Two-electron density-matrix bounds for SiCN, (5e, 6o)

The model geometry is linear, with these bond lengths in Å: C–N 1.17; Si–C 1.85. H is the Coulomb Hamiltonian of 5 electrons in the 6 natural orbitals of a ²B₁ CASSCF/cc-pVTZ solution, with 11 inner orbitals (9 a₁, 1 b₁, 1 b₂) kept full. This finite model is defined by its integrals in double precision, and its lower bounds say nothing about the continuum.

Orbitals (C2v labels; main atomic weights; outer means beyond the valence shells):
1 (b₁): π(C–N); N 2p 51%, C 2p 47%
2 (b₂): π(C–N); C 2p 49%, N 2p 48%
3 (b₁): Si 3pπ
4 (b₂): π*(C–N); N 2p 51%, C 2p 45%
5 (b₁): π*(C–N); C 2p 52%, N 2p 41%
6 (b₂): outer C pπ

The determinant Φ with occupations |221000⟩ and unpaired spins up lies at −381.2127 hartree. E is H's lowest doublet eigenvalue, in millihartree (mEh) from there, and −E will be called the correlation energy. How closely does each positivity condition bound E, and what does it forbid?

Energy bounds are rounded outwards (lower ones down, upper ones up). The gaps and percentages that follow come from the printed numbers, and are rounded down where marked ≥.

⟨H⟩ is linear in the one- and two-electron density matrices (the moments), so its minimum under conditions that every state obeys is a lower bound, here certified in interval arithmetic. The minimizing moments are called the optimum. With annihilators a, occupations n = a†a and their total N, ⟨B†B⟩ ≥ 0 for any linear combination B of monomials aa (D), a†a† (Q) or a†a (G). For aaa (T1) or a†aa (T2), the three-electron terms cancel in ⟨B†B + BB†⟩ ≥ 0. With S_z = S = 1/2, the sum rules are ⟨X(N↑ − 3)⟩ = ⟨X(N↓ − 2)⟩ = ⟨XS₊⟩ = 0 for X = 1 or a†a. They fix 3 ↑↑, 6 ↑↓ and 1 ↓↓ electron pairs, and 3, 12 and 6 hole pairs. The 498 distinct moments fill blocks of these sizes.
operators | A₁ | A₂ | B₁ | B₂
D, Q, ΔS_z = 0 | 18 | 18 | 0 | 0
D, Q, ΔS_z = ±1 | 6 | 9 | 0 | 0
G, ΔS_z = 0 | 36 | 36 | 0 | 0
G, ΔS_z = ±1 | 18 | 18 | 0 | 0
T1, ΔS_z = ±1/2 | 0 | 0 | 45 | 45
T1, ΔS_z = ±3/2 | 0 | 0 | 10 | 10
T2, ΔS_z = ±1/2 | 0 | 0 | 153 | 153
T2, ΔS_z = ±3/2 | 0 | 0 | 45 | 45

H couples Φ by V = 227 mEh to a function with occupations |111110⟩ that lies Δ = 1134 above it, so those two alone reach about Δ/2 − √(V² + Δ²/4) = −44. Full CI (105 ²B₁ functions) gives a state Ψ with the leading weights |221000⟩ 0.930, |111110⟩ 0.021, |201200⟩ 0.020, |021020⟩ 0.014, |121010⟩ 0.0029, |112100⟩ 0.0023 and occupations 1.935, 1.926, 1.002, 0.070, 0.063, 0.004. Ψ proves E ≤ −87.993 and is numerically exact, so a lower bound's gap to that is its own slack. Among cheaper upper bounds, CISD (44 functions) gives −83.9, CISDT (86 functions) gives −84.6 and CISDTQ (104 functions) gives −87.993, with excitations counted by orbital occupations.

In the ladder, Pauli caps each spin orbital at one electron. An eigenvalue is the least value of a condition's mean square over B with coefficients of norm 1, and the last column has those below −10⁻⁵ of the next two conditions, at each optimum.
conditions | E ≥ | gap | gap over −E | seconds | eigenvalues
D | −711 | 623.007 | 708% | 0.2 | Q −1.3, G −3.6
D+Pauli | −655 | 567.007 | 644% | 0.1 | Q −0.87, G −1.9
DQ | −327 | 239.007 | 272% | 0.2 | G −0.59, T1 −0.28
DG | −93.42 | 5.427 | 6.2% | 0.3 | Q −0.020, T1 −0.020
DQG | −92.41 | 4.417 | 5.0% | 0.3 | T1 −0.0038, T2 −0.0060
DQG+T1 | −90.64 | 2.647 | 3.0% | 0.7 | T2 −0.0026
DQG+T2 | −88.745 | 0.752 | 0.85% | 3.4 | T1 −0.00002
DQG+T1+T2 | −88.743 | 0.750 | 0.85% | 4.0 | –

The D+Pauli optimum violates Q, for example on orbitals 1, 2 [π(C–N)]. Take B₁ = a†₁↑a†₁↓ and B₂ = a†₂↑a†₂↓.
rounded mean of | Ψ | D+Pauli
B₁†B₁ = (1−n₁↑)(1−n₁↓) = 1 − n₁↑ − n₁↓ + n₁↑n₁↓ | 0.019 | 0.344
B₂†B₂ = (1−n₂↑)(1−n₂↓) = 1 − n₂↑ − n₂↓ + n₂↑n₂↓ | 0.024 | −0.038
B₁†B₂ = a₁↓a₁↑a†₂↑a†₂↓ = a†₂↑a†₂↓a₁↓a₁↑ | 0.005 | −0.736
The last column's −0.038 for B₂ is already impossible, and the cross term makes it worse. For B = B₁ + B₂, ⟨B†B⟩ = 0.344 − 0.038 − 2×0.736 = −1.166, against 0.053 in Ψ. In all, Q closes 58% of the D+Pauli gap. Imposing this 2×2 block alone gives E ≥ −645, or 3.0% of the gain from Q. All of Q on these 2 orbitals gives E ≥ −641, or 4.3% of that gain.

The DQ optimum violates G, for example on orbitals 1, 2 [π(C–N)] and 4, 5 [π*(C–N)]. Take B₁ = a†₄↓a₂↓, B₂ = a†₂↑a₄↑ and B₃ = a†₁↑a₅↑.
rounded mean of | Ψ | DQ
B₁†B₁ = n₂↓(1−n₄↓) = n₂↓ − n₂↓n₄↓ | 0.962 | 0.846
B₂†B₂ = (1−n₂↑)n₄↑ = n₄↑ − n₂↑n₄↑ | 0.034 | 0.132
B₃†B₃ = (1−n₁↑)n₅↑ = n₅↑ − n₁↑n₅↑ | 0.028 | 0.122
B₁†B₂ = a†₂↓a₄↓a†₂↑a₄↑ = a†₂↑a†₂↓a₄↓a₄↑ | −0.143 | −0.334
B₁†B₃ = a†₂↓a₄↓a†₁↑a₅↑ = −a†₁↑a†₂↓a₅↑a₄↓ | −0.083 | −0.333
B₂†B₃ = a†₄↑a₂↑a†₁↑a₅↑ = −a†₁↑a†₄↑a₅↑a₂↑ | 0.023 | 0.001
For B = B₁ + B₂ + B₃, the last column gives ⟨B†B⟩ = 0.846 + 0.132 + 0.122 − 2×0.334 − 2×0.333 + 2×0.001 = −0.232, against 0.618 in Ψ. In all, G closes 98% of the DQ gap. Imposing this 3×3 block alone gives E ≥ −314, or 5.5% of the gain from G. All of G on these 4 orbitals gives E ≥ −178.2, or 63% of that gain.

The DG optimum violates Q, for example on orbitals 2 [π(C–N)] and 4 [π*(C–N)]. Take B₁ = a†₄↑a†₄↓ and B₂ = a†₂↑a†₂↓.
rounded mean of | Ψ | DG
B₁†B₁ = (1−n₄↑)(1−n₄↓) = 1 − n₄↑ − n₄↓ + n₄↑n₄↓ | 0.9527 | 0.9524
B₂†B₂ = (1−n₂↑)(1−n₂↓) = 1 − n₂↑ − n₂↓ + n₂↑n₂↓ | 0.0241 | 0.0233
B₁†B₂ = a₄↓a₄↑a†₂↑a†₂↓ = a†₂↑a†₂↓a₄↓a₄↑ | −0.1425 | −0.1554
In the last column the cross term's size exceeds the Cauchy–Schwarz limit √(0.9524×0.0233) = 0.1490. For B = B₁ + 6B₂, ⟨B†B⟩ = 0.9524 + 36×0.0233 − 12×0.1554 = −0.0736, against 0.1103 in Ψ. In all, Q closes 19% of the DG gap. Imposing this 2×2 block alone gives E ≥ −93.39, or 3.0% of the gain from Q. All of Q on these 2 orbitals gives E ≥ −93.38, or 4.0% of that gain.

The DQG optimum violates T1, for example on orbitals 1 [π(C–N)], 3 [Si 3pπ] and 5 [π*(C–N)]. For B = a₅↑a₃↑a₁↑ (braces are anticommutators), {B†, B} = n₁↑n₃↑n₅↑ + (1−n₁↑)(1−n₃↑)(1−n₅↑) = 1 − n₁↑ − n₃↑ − n₅↑ + n₁↑n₃↑ + n₁↑n₅↑ + n₃↑n₅↑ has the mean 0.0011 in Ψ, but −0.0008 in that optimum. In all, T1 closes 40% of the DQG gap. Imposing this inequality alone gains next to nothing. All of T1 on these 3 orbitals gives E ≥ −92.32, or 5.1% of the gain from T1.

The DQG optimum violates T2, for example on orbitals 2 [π(C–N)] and 4, 5 [π*(C–N)]. Take B₁ = a†₅↓a₄↓a₂↑ and B₂ = a†₅↑a₄↑a₂↑.
rounded mean of | Ψ | DQG
{B₁†, B₁} = n₂↑n₄↓(1−n₅↓) + (1−n₂↑)(1−n₄↓)n₅↓ = n₅↓ + n₂↑n₄↓ − n₂↑n₅↓ − n₄↓n₅↓ | 0.0159 | 0.0170
{B₂†, B₂} = n₂↑n₄↑(1−n₅↑) + (1−n₂↑)(1−n₄↑)n₅↑ | 0.0028 | 0.0008
{B₁†, B₂} = −[n₂↑ + (1−n₂↑)]a†₄↓a†₅↑a₅↓a₄↑ = −a†₄↓a†₅↑a₅↓a₄↑ | 0.0048 | 0.0066
In the last column the cross term's size exceeds the Cauchy–Schwarz limit √(0.0170×0.0008) = 0.0037. For B = B₁ − 2B₂, ⟨B†B + BB†⟩ = 0.0170 + 4×0.0008 − 4×0.0066 = −0.0062, against 0.0079 in Ψ. In all, T2 closes 83% of the DQG gap. Imposing this 2×2 block alone gains next to nothing. All of T2 on these 3 orbitals gives E ≥ −92.35, or 1.6% of the gain from T2.

The DQG+T1 optimum violates T2, for example on orbitals 2 [π(C–N)], 4, 5 [π*(C–N)] and 6 [outer C pπ]. Take B₁ = a†₅↓a₅↑a₄↑, B₂ = a†₂↓a₄↑a₂↑ and B₃ = a†₆↓a₆↑a₄↑.
rounded mean of | Ψ | DQG+T1
{B₁†, B₁} = n₄↑n₅↑(1−n₅↓) + (1−n₄↑)(1−n₅↑)n₅↓ = n₅↓ + n₄↑n₅↑ − n₄↑n₅↓ − n₅↑n₅↓ | 0.00735 | 0.00854
{B₂†, B₂} = n₂↑(1−n₂↓)n₄↑ + (1−n₂↑)n₂↓(1−n₄↑) | 0.00224 | 0.00184
{B₃†, B₃} = n₄↑n₆↑(1−n₆↓) + (1−n₄↑)(1−n₆↑)n₆↓ | 0.00042 | 0.00033
{B₁†, B₂} = −[n₄↑ + (1−n₄↑)]a†₂↓a†₅↑a₅↓a₂↑ = −a†₂↓a†₅↑a₅↓a₂↑ | −0.00323 | −0.00402
{B₁†, B₃} = [n₄↑ + (1−n₄↑)]a†₅↑a†₆↓a₆↑a₅↓ = a†₅↑a†₆↓a₆↑a₅↓ | −0.00003 | 0.00004
{B₂†, B₃} = −[n₄↑ + (1−n₄↑)]a†₂↑a†₆↓a₆↑a₂↓ = −a†₂↑a†₆↓a₆↑a₂↓ | 0.00041 | 0.00042
For B = B₁ + 2B₂ − B₃, the last column gives ⟨B†B + BB†⟩ = 0.00854 + 4×0.00184 + 0.00033 − 4×0.00402 − 2×0.00004 − 4×0.00042 = −0.00161, against 0.00223 in Ψ. In all, T2 closes 72% of the DQG+T1 gap. Imposing this 3×3 block alone gives E ≥ −90.62, or 1.1% of the gain from T2. All of T2 on these 4 orbitals gives E ≥ −90.59, or 2.6% of that gain.

The optima's moments, here and above, are uncertified. In this selection, n with no arrow counts both spins, and S is an orbital's spin.
rounded mean of | Ψ | DQG+T1+T2 | DQG+T1 | DQG | DQ
n₁ | 1.935 | 1.933 | 1.929 | 1.926 | 1.726
n₂ | 1.926 | 1.925 | 1.922 | 1.920 | 1.714
n₃ | 1.002 | 1.002 | 1.002 | 1.002 | 0.989
n₄ | 0.070 | 0.071 | 0.075 | 0.077 | 0.284
n₅ | 0.063 | 0.065 | 0.067 | 0.068 | 0.264
n₆ | 0.004 | 0.004 | 0.005 | 0.007 | 0.022
a†₄↑a†₄↓a₂↓a₂↑ | −0.143 | −0.143 | −0.146 | −0.150 | −0.334
a†₅↑a†₅↓a₁↓a₁↑ | −0.122 | −0.123 | −0.125 | −0.129 | −0.300
a†₆↑a†₆↓a₂↓a₂↑ | −0.039 | −0.039 | −0.043 | −0.049 | −0.096
S₂·S₄ | −0.016 | −0.016 | −0.018 | −0.017 | 0.005
S₁·S₅ | −0.013 | −0.013 | −0.015 | −0.014 | 0.005

So −88.743 ≤ E ≤ −87.993. CISD provably holds at least 83.9/92.41 ≥ 90.7% of the correlation energy by DQG, and 83.9/88.743 ≥ 94.5% by DQG+T1+T2.